Ground-state bootstrap of a triangle of quartic oscillators

On the whole of ℝ³, with ħ = 1, H = ½(p_x² + p_y² + p_z²) + V and
  V = 0.1(x⁴ + y⁴ + z⁴) + xy + 0.5[(x − z)² + (y − z)²] + 0.25x².
Bound the ground energy E₀ on both sides.

Bounds, including derived ones, are rounded outwards (lower ones down, upper ones up). Widths and growth factors come from the printed numbers, and keep two significant digits.

Expanded, V = 0.1x⁴ + 0.1y⁴ + 0.1z⁴ + 0.75x² + xy − xz + 0.5y² − yz + z². The ground state is invariant under (x, y, z) → (−x, −y, −z). The partial derivatives of V are
  V_x = 0.4x³ + 1.5x + y − z
  V_y = 0.4y³ + x + y − z
  V_z = 0.4z³ − x − y + 2z
Stationarity, ⟨[H, O]⟩ = 0, gives
  O = xp_x: ⟨p_x²⟩ = 0.4⟨x⁴⟩ + 1.5⟨x²⟩ + ⟨xy⟩ − ⟨xz⟩
  O = yp_y: ⟨p_y²⟩ = 0.4⟨y⁴⟩ + ⟨xy⟩ + ⟨y²⟩ − ⟨yz⟩
  O = zp_z: ⟨p_z²⟩ = 0.4⟨z⁴⟩ − ⟨xz⟩ − ⟨yz⟩ + 2⟨z²⟩
  O = xp_y − yp_x: −0.4⟨x³y⟩ + 0.4⟨xy³⟩ + ⟨x²⟩ − 0.5⟨xy⟩ − ⟨xz⟩ − ⟨y²⟩ + ⟨yz⟩ = 0
  O = xp_z − zp_x: −0.4⟨x³z⟩ + 0.4⟨xz³⟩ − ⟨x²⟩ − ⟨xy⟩ + 0.5⟨xz⟩ − ⟨yz⟩ + ⟨z²⟩ = 0
So E₀ = ⟨ε⟩, with ε = 0.3x⁴ + 0.3y⁴ + 0.3z⁴ + 1.5x² + 2xy − 2xz + y² − 2yz + 2z².

Every state has ⟨O†O⟩ ≥ 0, and the ground state also has ⟨O†[H, O]⟩ ≥ 0, as O cannot lower its energy. For O = ∂_x + W, with a polynomial W, these are ⟨P⟩ ≥ 0 and ⟨N⟩ ≥ 0, where
  P = xV_x + W² − W_x, N = ½V_xx − 2WV_x + 0.5|∇W|², and likewise in the other variables.

From below:
  O = ∂_x + 1.2x + 0.41y − 0.33z: P₁ = 0.4x⁴ + 2.94x² + 1.984xy − 1.792xz + 0.1681y² − 0.2706yz + 0.1089z² − 1.2
  O = ∂_y + 0.41x + 0.98y − 0.37z: P₂ = 0.4y⁴ + 0.1681x² + 1.8036xy − 0.3034xz + 1.9604y² − 1.7252yz + 0.1369z² − 0.98
  O = ∂_z − 0.33x − 0.37y + 1.4z: P₃ = 0.4z⁴ + 0.1089x² + 0.2442xy − 1.924xz + 0.1369y² − 2.036yz + 3.96z² − 1.4
  ε − 0.5P₁ − 0.5P₂ − 0.5P₃ = 0.1x⁴ + 0.1y⁴ + 0.1z⁴ − 0.1085x² − 0.0159xy + 0.0097xz − 0.1327y² + 0.0159yz − 0.1029z² + 1.79
This equals 1.66 + vᵀGv, where the positive pivots of G's Gaussian elimination show that it is a sum of squares:
  v = (z², yz, y², xz, xy, x², 1), G = [0.1, 0, −0.01, 0, 0.01, −0.01, −0.05145; 0, 0.02, 0, −0.01, 0.003, −0.01, 0.00795; −0.01, 0, 0.1, −0.003, 0, −0.01, −0.06635; 0, −0.01, −0.003, 0.02, 0.01, 0, 0.00485; 0.01, 0.003, 0, 0.01, 0.02, 0, −0.00795; −0.01, −0.01, −0.01, 0, 0, 0.1, −0.05425; −0.05145, 0.00795, −0.06635, 0.00485, −0.00795, −0.05425, 0.13], pivots ≈ 0.10, 0.020, 0.099, 0.015, 0.0096, 0.086, 0.0032
Hence E₀ ≥ 1.66.

From above:
  O = ∂_x + 1.5x: N₄ = −1.2x⁴ − 3.9x² − 3xy + 3xz + 1.875
  O = ∂_y + 1.5y: N₅ = −1.2y⁴ − 3xy − 2.4y² + 3yz + 1.625
  O = ∂_z + 1.6z: N₆ = −1.28z⁴ + 3.2xz + 3.2yz − 5.8z² + 2.28
  −ε − 0.35N₄ − 0.34N₅ − 0.33N₆ = 0.12x⁴ + 0.108y⁴ + 0.1224z⁴ − 0.135x² + 0.07xy − 0.106xz − 0.184y² − 0.076yz − 0.086z² − 1.96115
This equals −2.17 + vᵀGv:
  v = (z², yz, y², xz, xy, x², 1), G = [0.1224, 0, −0.016, 0, −0.025, −0.022, −0.043; 0, 0.032, 0, 0.025, −0.025, 0.023, −0.038; −0.016, 0, 0.108, 0.025, 0, −0.015, −0.092; 0, 0.025, 0.025, 0.044, −0.023, 0, −0.053; −0.025, −0.025, 0, −0.023, 0.03, 0, 0.035; −0.022, 0.023, −0.015, 0, 0, 0.12, −0.0675; −0.043, −0.038, −0.092, −0.053, 0.035, −0.0675, 0.20885], pivots ≈ 0.12, 0.032, 0.11, 0.019, 0.0049, 0.062, 0.0095
Hence E₀ ≤ 2.17.

Give weight 1 to x, y and z and weight 2 to each momentum. Both conditions, for all O up to a total weight, and stationarity, for products of two such O, form a semidefinite program in the moments. Its least and greatest ⟨H⟩ bound E₀, and its duals are checked exactly. The width between the bounds is relative to the zero-point energy, E₀ − min V ≈ 1.82.

constraints | free moments | lower | upper | width | seconds
⟨V⟩ with position moments only | 21 | −0.0001 | none | — | 0.03
weight 2, without ⟨O†[H, O]⟩ ≥ 0 | 18 | 1.69 | none | — | 0.03
weight 2 (13 operators) | 18 | 1.69 | 2.03 | 0.19 | 0.05
weight 3 (32 operators) | 52 | 1.82332 | 1.8311 | 0.0043 | 0.3
weight 4 (71 operators) | 109 | 1.8237919 | 1.823833 | 2.3×10⁻⁵ | 3
weight 5 (140 operators) | 225 | 1.82379363 | 1.82379368 | 2.7×10⁻⁸ | 43

Trial states give E₀ ≤ 1.956 (Hartree product) and E₀ ≤ 1.82379364 (24 oscillator states a variable). The bootstrap's upper bound passes the first at weight 3.

With constraints left out at weight 3, each bound's distance from the opposite end of the best interval, [1.82379363, 1.82379364], grows by the factor in brackets:

restriction | lower | upper
no O above weight 2 mixes variables | 1.8222 (×3.4) | 1.8332 (×1.3)
no O above weight 2 mixes three variables | 1.82332 (×1.0) | 1.8311 (×1.0)
⟨O†O⟩ only without momenta | 1.15 (×1400) | 1.96 (×19)
⟨O†[H, O]⟩ ≥ 0 only to weight 2, stationarity kept | 1.69 (×280) | 2.03 (×28)
no O of weight 3 acts on y | 1.767 (×120) | 1.918 (×13)

The same constraints bound other means. The further columns are uncertified.

mean of | certified at weight 3 | a loose optimum at weight 2, without ⟨O†[H, O]⟩ ≥ 0 | Hartree product state
x² | [0.4196, 0.4262] | 0.50 | 0.36
y² | [0.490, 0.505] | 0.63 | 0.41
z² | [0.3670, 0.3702] | 0.41 | 0.32
xy | [−0.1190, −0.1111] | −0.18 | 0 within 10⁻⁴
yz | [0.0856, 0.0908] | 0.12 | 0 within 10⁻⁴
xz | [0.0608, 0.0643] | 0.071 | 0 within 10⁻⁴
x⁴ | [0.511, 0.533] | 0.25 | 0.38
p_x² | [0.6636, 0.6674] | 0.60 | 0.69

O = −0.63x + y + 0.22z + 0.02x³ − 0.02x²y has zero mean, ⟨O[H, O]⟩ ≤ 0.6972 and ⟨O²⟩ ≥ 0.8054, so E₁ − E₀ ≤ 0.866 (diagonalization gives 0.841). The variance of y is at least 0.49, so the dipole sum rule makes its polarizability at least 4 × 0.49² ≥ 0.960. The harmonic approximation min V + ½Σω, with min V ≈ 0 and ω ≈ 0.43, 0.87, 1.89, gives 1.595, which is provably too low.